Exactly solvable pieces for the spin-1/2 Heisenberg model on a modulated square lattice, J = (−2/3, 1, 1/3, 1)

Spins 1/2 sit on an infinite square lattice with a periodic pattern of couplings. Its 2D cell has four sites (A1, A2, B1, B2), and B2(−1,0) is B2 shifted by (−1,0) cells. Each cell's eight bonds form four symmetry classes:
class 1, J₁ = −2/3: A1–A2 (making dimers)
class 2, J₂ = 1: B1–B2, B1–B2(−1,0) (making chains)
class 3, J₃ = 1/3: A1–A2(−1,0) (making dimers)
class 4, J₄ = 1: A1–B1, A1–B2(−1,−1), A2–B1(0,−1), A2–B2 (making chains)
H = Σ J Sᵢ·Sⱼ counts each bond once, with ħ = 1. Bound the ground-state energy per site, e.

Decimal bounds are rounded outwards (lower ones down, upper ones up). Gaps and percentages come from the printed numbers.

Let cₖ be the mean of ⟨S·S⟩ over class k. The classes have 1/4, 1/2, 1/4 and 1 bonds per site, so e = −(1/6)c₁ + (1/2)c₂ + (1/12)c₃ + c₄. An operator inequality on a small piece, averaged over its symmetry copies, constrains c₁, c₂, c₃ and c₄ in any state. Minimizing e under such constraints gives a lower bound. A piece's sites are numbered as listed, and a sum of spins shares its letter with its quantum number.

Single bonds allow −3/4 ≤ c₁, c₂, c₃, c₄ ≤ 1/4, so e ≥ −59/48, with the optimum c = (1/4, −3/4, −3/4, −3/4).

Stars.
(a) On the three-arm star {A1, B1, A2(−1,0), B2(−1,−1)}, K = S₂+S₃+S₄ and T = S₁+K give S₁·K = (1/2)T(T+1) − (1/2)K(K+1) − 3/8, with minimum −5/4 at (K, T) = (3/2, 1) (next −3/4 at (1/2, 0), then 1/4 at (1/2, 1)). Its bonds 1–3 (class 3) and 1–2, 1–4 (class 4) give c₃ + 2c₄ ≥ −5/4, which the last optimum's −9/4 violates.
(b) The three-arm star {B1, A1, B2, A2(0,1)} has the levels of (a). Its bonds 1–3 (class 2) and 1–2, 1–4 (class 4) give c₂ + 2c₄ ≥ −5/4, which the last optimum's −9/4 violates.
(c) On the four-arm star {B1, A1, B2, A2(0,1), B2(−1,0)}, K = S₂+S₃+S₄+S₅ and T = S₁+K give S₁·K = (1/2)T(T+1) − (1/2)K(K+1) − 3/8, with minimum −3/2 at (K, T) = (2, 3/2) (next −1 at (1, 1/2), then 0 at (0, 1/2)). Its bonds 1–3, 1–5 (class 2) and 1–2, 1–4 (class 4) give 2c₂ + 2c₄ ≥ −3/2, which the last optimum's −3 violates.
By c₁ ≤ 1/4, (a), (b) and (c), e = (1/6)(−c₁) + (1/12)(c₃ + 2c₄) + (1/3)(c₂ + 2c₄) + (1/12)(2c₂ + 2c₄) ≥ −1/24 − 5/48 − 5/12 − 1/8 = −11/16, now at c = (1/4, −1/4, −1/4, −1/2).

Complete multipartite pieces.
(d) On the square {A1, B2(−1,0), B1, A2(−1,0)} (opposite corners first), K = S₁+S₂, L = S₃+S₄ and T = K+L give K·L = (1/2)T(T+1) − (1/2)L(L+1) − (1/2)K(K+1), with minimum −2 at (K, L, T) = (1, 1, 0) (next −1 at (1, 1, 1)). Its bonds 2–3 (class 2), 1–4 (class 3) and 1–3, 2–4 (class 4) give c₂ + c₃ + 2c₄ ≥ −2, which the last optimum's −3/2 satisfies.
They gain nothing, as c = (1/4, −1/4, −1/4, −1/2) still satisfies both inequalities kept for these pieces. The other is c₁ + c₂ + 2c₄ ≥ −2, from equal weights on the square {A1, B2, A2, B1} (opposite corners first).

Trial states give upper bounds.
Put A2 and B1 down and A1 and B2 up, reversing with each step along the second axis. Then 1 of 1, 2 of 2, 1 of 1 and 4 of 4 bonds are antiparallel, so c = (−1/4, −1/4, −1/4, −1/4) and e ≤ −17/48 < −0.3541.
On each antiparallel bond of class 2, 3 or 4, with i up and j down, now apply exp(−2iθ SˣᵢSʸⱼ), and write s = sin θ, u = cos θ. These gates commute, and a partner of spin S shortens a site's mean spin by u^(2S). Summing 2S over a site's partners gives m = 3 (A1, A2) and 4 (B1, B2). With g = uᵐ⁻¹, a gated bond's ⟨S·S⟩ is multiplied by gᵢgⱼ + s(gᵢ + gⱼ), and any other's by u^(2S) for each partner that its ends don't share:
  c₁ = −(1/4)u⁶
  c₂ = −(1/4)u⁶ − (1/2)su³
  c₃ = −(1/4)u⁴ − (1/2)su²
  c₄ = −(1/4)u⁵ − (1/4)su² − (1/4)su³
At s = 0.32, c ≈ (−0.1808, −0.3169, −0.3450, −0.3307) and e ≤ −0.4877.
Or isolate the bonds {A1, B1} and {A2, B2}, repeated in every cell. Rotation-averaged ground states make all other bonds vanish. So e ≤ (−2 × 3/4)/4 = −3/8 = −0.375.

Each row keeps the pieces above it, except in the last column. Gaps run from the exact fractions above to the −0.4877 of the gated state, relative to its magnitude.
pieces added | inequalities kept for these pieces (the strongest for each left side) | e ≥ | gap | e ≥ from these and single bonds
single bonds | 8 | −1.2292 | 152% | −1.2292
stars | 12 | −0.6875 | 41% | −0.6875
complete multipartite pieces | 2 | −0.6875 | 41% | −1.1459
The last column also rests on:
  for complete multipartite pieces, e = (1/6)(−c₁) + (5/12)c₂ + (5/6)c₄ + (1/12)(c₂ + c₃ + 2c₄) ≥ −1/24 − 5/16 − 5/8 − 1/6 = −55/48
Of the inequalities kept in all rows together, nine aren't printed above, as no bound in the table needs them.

So −0.6875 ≤ e ≤ −0.4877. The gated state leaves slack 0.4308 in c₁ ≤ 1/4, 0.2436 in (a), 0.2717 in (b) and 0.2048 in (c). Multiplied by 1/6, 1/12, 1/3 and 1/12, that is 36%, 10%, 45% and 9% of the gap of 0.1998. With e ≤ −0.4877, single bonds and the lettered inequalities force c₂ ≥ −0.733; c₄ ≤ −0.017.